Random pinning in a harmonic plaquette square lattice: the zero-point energy

Atoms of mass 1 on the infinite plaquette square lattice (disjoint 2×2 plaquettes, joined by link bonds) have one displacement x each. A site has 2 plaquette bonds and 2 link bonds. A bond costs ½K(x_i − x_j)², with K = 4 (plaquette) and 1 (link), and each site has a tether 4x². Independently, with probability 3/4, each tether has its stiffness multiplied by 4.
Bound the quantum ground-state energy per atom, e, with ħ = 1.

Bounds and ranges, including those in percent, are rounded outwards (lower ends down, upper ends up). Gaps and other percentages come from the printed bounds.

Let ξ = 1 or 4 be the factor on a tether's stiffness, so that ξ_k = ⟨ξᵏ⟩ = 13/4, 49/4, 193/4, 769/4. With D the force-constant matrix in mass-weighted coordinates, e = ½ tr √D per atom. This is 2.091350 to 2.091351 if every ξ = 1, and 3.232464 to 3.232465 if every ξ = 4. It is jointly concave in the ξ's and, as a trace norm, jointly convex in their square roots. By Jensen's inequality, the uniform crystal with ξ = 13/4 gives e ≤ 2.9900, and that with ξ = 49/16 = ⟨√ξ⟩² gives e ≥ 2.9261. Raising one ξ lowers D^(−1/2), and with it the slope of e in any other, so e is also concave in the probability. Two pure domains thus give e ≥ 1/4 × 2.091350 + 3/4 × 3.232464 ≥ 2.9471.

At most μ₀ = 1 mode per atom can have ω > 0. The moments μ_k = tr Dᵏ per atom are sums over closed walks on the atoms. Staying has the weight (10 + 8ξ)/m, and stepping along a bond −K/m. Using one tether j times brings a factor ξ_j:
μ₁ = 10 + 8ξ₁ = 36
μ₂ = 134 + 160ξ₁ + 64ξ₂ = 1438
μ₃ = 2020 + 3216ξ₁ + 1920ξ₂ + 512ξ₃ = 60696
μ₄ = 32776 + 64640ξ₁ + 47104ξ₂ + 4352ξ₁² + 20480ξ₃ + 4096ξ₄ = 2641464

Now 2e sums ω over the modes, and μ_k sums ω²ᵏ. By Hölder's inequality, e ≤ ½√(μ₀μ₁) ≤ 3.0000 and e ≥ ½√(μ₁³/μ₂) ≥ 2.8480. Polynomials that are nonnegative for ω ≥ 0 and have no odd power beyond ω, summed over the modes, do better:
(ω − 5)²(ω − 7)²(ω² + 24ω + 179) = ω⁶ − 183ω⁴ + 19371ω² − 120960ω + 219275 ≥ 0, so 241920e ≤ 219275μ₀ + 19371μ₁ − 183μ₂ + μ₃, or e ≤ 2.9522.
ω(ω − 5)²(ω − 7)²(179ω³ + 4296ω² + 37081ω + 120960) = 179ω⁸ − 27717ω⁶ + 1642929ω⁴ − 56182175ω² + 148176000ω ≥ 0, so 296352000e ≥ 56182175μ₁ − 1642929μ₂ + 27717μ₃ − 179μ₄, or e ≥ 2.9340.

Such polynomials with n double roots need the moments up to μ_2n, and the best roots are Gauss nodes. The moments are exact, from an expansion in the fluctuations of ξ with the listed number of terms.
n | μ_2n/μ_(2n−1) | terms | e ≥ | e ≤ | gap/upper bound | seconds from n − 1 to n
2 | 43.5 | 22 | 2.9377 | 2.9505 | 0.43% | 0.002
3 | 45.0 | 70 | 2.94800 | 2.94887 | 0.030% | 0.003
4 | 46.0 | 210 | 2.948644 | 2.948782 | 0.0047% | 0.004
5 | 46.8 | 610 | 2.948757 | 2.948772 | 0.00051% | 0.006
6 | 47.4 | 1732 | 2.948768 | 2.948771 | 0.00010% | 0.01
In all, 2.948768 ≤ e ≤ 2.948771.

The random mixture lies 0.053% to 0.054% above two pure domains. At other probabilities, with n = 12:
probability | μ₁ | μ₂ | e ≥ | e ≤ | excess over domains
0.1 | 20.4 | 502 | 2.206260 | 2.206261 | 0.036% to 0.037%
0.25 | 24 | 718 | 2.378273 | 2.378274 | 0.069% to 0.070%
0.5 | 30 | 1078 | 2.664058 | 2.664059 | 0.080% to 0.081%
0.9 | 39.6 | 1654 | 3.119105 | 3.119106 | 0.024% to 0.025%